Two-electron density-matrix bounds for MgF, (7e, 7o)

The bond length is set to 1.77 Å. H is the Coulomb Hamiltonian of 7 electrons in the 7 natural orbitals of a ²A₁ CASSCF/cc-pVTZ solution, with 7 inner orbitals (5 a₁, 1 b₁, 1 b₂) kept full. This finite model is defined by its integrals in double precision, and its lower bounds say nothing about the continuum.

Orbitals (C2v labels; main atomic weights; outer means beyond the valence shells):
1 (a₁): F 2pσ
2 (b₁), 3 (b₂): F 2pπ
4 (a₁): σ on Mg; Mg 3s 79%, Mg 3p 18%
5 (b₁), 6 (b₂): outer F pπ
7 (a₁): outer F pσ

The determinant Φ with occupations |2221000⟩ and unpaired spins up lies at −299.1414 hartree. E is H's lowest doublet eigenvalue, in millihartree (mEh) from there, and −E will be called the correlation energy. How closely does each positivity condition bound E, and what does it forbid?

Energy bounds are rounded outwards (lower ones down, upper ones up). The gaps and percentages that follow come from the printed numbers, and are rounded down where marked ≥.

⟨H⟩ is linear in the one- and two-electron density matrices (the moments), so its minimum under conditions that every state obeys is a lower bound, here certified in interval arithmetic. The minimizing moments are called the optimum. With annihilators a, occupations n = a†a and their total N, ⟨B†B⟩ ≥ 0 for any linear combination B of monomials aa (D), a†a† (Q) or a†a (G). For aaa (T1) or a†aa (T2), the three-electron terms cancel in ⟨B†B + BB†⟩ ≥ 0. With S_z = S = 1/2, the sum rules are ⟨X(N↑ − 4)⟩ = ⟨X(N↓ − 3)⟩ = ⟨XS₊⟩ = 0 for X = 1 or a†a. They fix 6 ↑↑, 12 ↑↓ and 3 ↓↓ electron pairs, and 3, 12 and 6 hole pairs. The 503 distinct moments fill blocks of these sizes.
operators | A₁ | A₂ | B₁ | B₂
D, Q, ΔS_z = 0 | 17 | 8 | 12 | 12
D, Q, ΔS_z = ±1 | 5 | 4 | 6 | 6
G, ΔS_z = 0 | 34 | 16 | 24 | 24
G, ΔS_z = ±1 | 17 | 8 | 12 | 12
T1, ΔS_z = ±1/2 | 39 | 36 | 36 | 36
T1, ΔS_z = ±3/2 | 7 | 12 | 8 | 8
T2, ΔS_z = ±1/2 | 138 | 108 | 122 | 122
T2, ΔS_z = ±3/2 | 39 | 36 | 36 | 36

H couples Φ by V = 297 mEh to a function with occupations |2111110⟩ that lies Δ = 2974 above it, so those two alone reach about Δ/2 − √(V² + Δ²/4) = −29. Full CI (208 ²A₁ functions) gives a state Ψ with the leading weights |2221000⟩ 0.972, |2111110⟩ 0.0058, |1121101⟩ 0.0051, |1211011⟩ 0.0051, |2021200⟩ 0.0034, |2201020⟩ 0.0034 and occupations 1.982, 1.981, 1.981, 1.001, 0.019, 0.019, 0.018. Ψ proves E ≤ −103.1154 and is numerically exact, so a lower bound's gap to that is its own slack. Among cheaper upper bounds, CISD (47 functions) gives −99.7, CISDT (123 functions) gives −99.8 and CISDTQ (185 functions) gives −103.079, with excitations counted by orbital occupations.

In the ladder, Pauli caps each spin orbital at one electron. An eigenvalue is the least value of a condition's mean square over B with coefficients of norm 1, and the last column has those below −10⁻⁵ of the next two conditions, at each optimum.
conditions | E ≥ | gap | gap over −E | seconds | eigenvalues
D | −2825 | 2721.8846 | 2640% | 0.2 | Q −2.5, G −8.9
D+Pauli | −2033 | 1929.8846 | 1872% | 0.1 | Q −1.0, G −3.0
DQ | −626 | 522.8846 | 507% | 0.2 | G −0.82, T1 −0.16
DG | −107.72 | 4.6046 | 4.5% | 0.3 | Q −0.011, T1 −0.011
DQG | −104.589 | 1.4736 | 1.4% | 0.4 | T1 −0.00040, T2 −0.00053
DQG+T1 | −104.372 | 1.2566 | 1.2% | 0.7 | T2 −0.00031
DQG+T2 | −103.3106 | 0.1952 | 0.19% | 4.3 | –
DQG+T1+T2 | −103.3106 | 0.1952 | 0.19% | 4.6 | –

D alone lets orbital 4 [σ on Mg] hold 3.49 electrons, and Pauli closes 29% of the D gap.

The D+Pauli optimum violates Q, for example on orbital 4 [σ on Mg]. For B = a†₄↑a†₄↓, B†B = (1−n₄↑)(1−n₄↓) = 1 − n₄↑ − n₄↓ + n₄↑n₄↓ has the rounded mean 0.000 in Ψ, but −0.938 in that optimum. In all, Q closes 73% of the D+Pauli gap. Imposing this inequality alone gives E ≥ −1644, or 28% of the gain from Q.

The DQ optimum violates G, for example on orbitals 2, 3 [F 2pπ] and 5, 6 [outer F pπ]. Take B₁ = a†₆↑a₃↑, B₂ = a†₂↑a₅↑ and B₃ = a†₃↓a₆↓.
rounded mean of | Ψ | DQ
B₁†B₁ = n₃↑(1−n₆↑) = n₃↑ − n₃↑n₆↑ | 0.990 | 0.933
B₂†B₂ = (1−n₂↑)n₅↑ = n₅↑ − n₂↑n₅↑ | 0.009 | 0.067
B₃†B₃ = (1−n₃↓)n₆↓ = n₆↓ − n₃↓n₆↓ | 0.009 | 0.067
B₁†B₂ = a†₃↑a₆↑a†₂↑a₅↑ = a†₂↑a†₃↑a₆↑a₅↑ | 0.033 | 0.251
B₁†B₃ = a†₃↑a₆↑a†₃↓a₆↓ = a†₃↑a†₃↓a₆↓a₆↑ | −0.059 | −0.253
B₂†B₃ = a†₅↑a₂↑a†₃↓a₆↓ = −a†₃↓a†₅↑a₆↓a₂↑ | −0.006 | 0.000
For B = B₁ − 2B₂ + 2B₃, the last column gives ⟨B†B⟩ = 0.933 + 4×0.067 + 4×0.067 − 4×0.251 − 4×0.253 − 8×0.000 = −0.547, against 0.742 in Ψ. In all, G closes 99.7% of the DQ gap. Imposing this 3×3 block alone gives E ≥ −611, or 2.9% of the gain from G. All of G on these 4 orbitals gives E ≥ −496, or 25% of that gain.

The DG optimum violates Q, for example on orbitals 2 [F 2pπ] and 5 [outer F pπ]. Take B₁ = a†₅↑a†₅↓ and B₂ = a†₂↑a†₂↓.
rounded mean of | Ψ | DG
B₁†B₁ = (1−n₅↑)(1−n₅↓) = 1 − n₅↑ − n₅↓ + n₅↑n₅↓ | 0.9848 | 0.9855
B₂†B₂ = (1−n₂↑)(1−n₂↓) = 1 − n₂↑ − n₂↓ + n₂↑n₂↓ | 0.0037 | 0.0031
B₁†B₂ = a₅↓a₅↑a†₂↑a†₂↓ = a†₂↑a†₂↓a₅↓a₅↑ | −0.0589 | −0.0668
In the last column the cross term's size exceeds the Cauchy–Schwarz limit √(0.9855×0.0031) = 0.0553. For B = B₁ + 11B₂, ⟨B†B⟩ = 0.9855 + 121×0.0031 − 22×0.0668 = −0.1090, against 0.1367 in Ψ. In all, Q closes 68% of the DG gap. Imposing this 2×2 block alone gives E ≥ −107.56, or 5.1% of the gain from Q. All of Q on these 2 orbitals gives E ≥ −107.56, or 5.1% of that gain.

The DQG optimum violates T1, for example on orbitals 1 [F 2pσ], 4 [σ on Mg] and 7 [outer F pσ]. Take B₁ = a₄↓a₁↓a₁↑ and B₂ = a₇↓a₁↓a₁↑ (braces are anticommutators).
rounded mean of | Ψ | DQG
{B₁†, B₁} = n₁↑n₁↓n₄↓ + (1−n₁↑)(1−n₁↓)(1−n₄↓) = 1 − n₁↑ − n₁↓ − n₄↓ + n₁↑n₁↓ + n₁↑n₄↓ + n₁↓n₄↓ | 0.00347 | 0.00349
{B₂†, B₂} = n₁↑n₁↓n₇↓ + (1−n₁↑)(1−n₁↓)(1−n₇↓) | 0.00053 | 0.00010
{B₁†, B₂} = [n₁↑n₁↓ − (1−n₁↑)(1−n₁↓)]a†₄↓a₇↓ = −(1 − n₁↑ − n₁↓)a†₄↓a₇↓ | 0.00089 | 0.00096
In the last column the cross term's size exceeds the Cauchy–Schwarz limit √(0.00349×0.00010) = 0.00059. For B = B₁ − 3B₂, ⟨B†B + BB†⟩ = 0.00349 + 9×0.00010 − 6×0.00096 = −0.00137, against 0.00290 in Ψ. In all, T1 closes 15% of the DQG gap. Imposing this 2×2 block alone gains next to nothing. All of T1 on these 3 orbitals gives E ≥ −104.581, or 3.7% of the gain from T1.

The DQG optimum violates T2, for example on orbitals 1 [F 2pσ], 2, 3 [F 2pπ], 4 [σ on Mg], 6 [outer F pπ] and 7 [outer F pσ]. Take B₁ = a†₂↑a₄↓a₁↓, B₂ = a†₂↑a₇↓a₁↓ and B₃ = a†₂↑a₆↓a₃↓.
rounded mean of | Ψ | DQG
{B₁†, B₁} = n₁↓(1−n₂↑)n₄↓ + (1−n₁↓)n₂↑(1−n₄↓) = n₂↑ − n₁↓n₂↑ + n₁↓n₄↓ − n₂↑n₄↓ | 0.00686 | 0.00689
{B₂†, B₂} = n₁↓(1−n₂↑)n₇↓ + (1−n₁↓)n₂↑(1−n₇↓) | 0.00091 | 0.00065
{B₃†, B₃} = (1−n₂↑)n₃↓n₆↓ + n₂↑(1−n₃↓)(1−n₆↓) | 0.00031 | 0.00018
{B₁†, B₂} = [n₁↓(1−n₂↑) − (1−n₁↓)n₂↑]a†₄↓a₇↓ = (n₁↓ − n₂↑)a†₄↓a₇↓ | 0.00194 | 0.00203
{B₁†, B₃} = [(1−n₂↑) + n₂↑]a†₁↓a†₄↓a₆↓a₃↓ = a†₁↓a†₄↓a₆↓a₃↓ | 0.00005 | 0.00005
{B₂†, B₃} = [(1−n₂↑) + n₂↑]a†₁↓a†₇↓a₆↓a₃↓ = a†₁↓a†₇↓a₆↓a₃↓ | −0.00018 | −0.00017
For B = B₁ − 3B₂ − 2B₃, the last column gives ⟨B†B + BB†⟩ = 0.00689 + 9×0.00065 + 4×0.00018 − 6×0.00203 − 4×0.00005 − 12×0.00017 = −0.00096, against 0.00229 in Ψ. In all, T2 closes 87% of the DQG gap. Imposing this 3×3 block alone gains next to nothing. All of T2 on these 6 orbitals gives E ≥ −104.507, or 6.4% of the gain from T2.

T2 closes 84% of the DQG+T1 gap. Its eigenvalue −0.00031 at that optimum belongs to B = 0.48 n₇↑a₁↑ − 0.34 a†₅↑a₇↑a₂↑ + 0.34 a†₆↑a₇↑a₃↑ + 0.21 n₅↑a₁↑ + 0.21 n₆↑a₁↑ + …

The optima's moments, here and above, are uncertified. In this selection, n with no arrow counts both spins, and S is an orbital's spin.
rounded mean of | Ψ | DQG+T1+T2 | DQG+T1 | DQG | DQ
n₁ | 1.982 | 1.981 | 1.981 | 1.981 | 1.859
n₂, n₃ | 1.981 | 1.981 | 1.980 | 1.980 | 1.864
n₄ | 1.001 | 1.001 | 1.001 | 1.001 | 1.023
n₅, n₆ | 0.019 | 0.019 | 0.020 | 0.020 | 0.134
n₇ | 0.018 | 0.018 | 0.019 | 0.019 | 0.122
a†₅↑a†₅↓a₂↓a₂↑ | −0.059 | −0.059 | −0.060 | −0.060 | −0.253
a†₇↑a†₇↓a₁↓a₁↑ | −0.057 | −0.057 | −0.057 | −0.057 | −0.220
a†₇↑a†₇↓a₂↓a₂↑ | −0.009 | −0.009 | −0.009 | −0.009 | −0.003
S₂·S₅ | −0.008 | −0.008 | −0.008 | −0.008 | 0.000
S₁·S₇ | −0.007 | −0.007 | −0.007 | −0.007 | 0.000

So −103.3106 ≤ E ≤ −103.1154. CISD provably holds at least 99.7/104.589 ≥ 95.3% of the correlation energy by DQG, and 99.7/103.3106 ≥ 96.5% by DQG+T1+T2.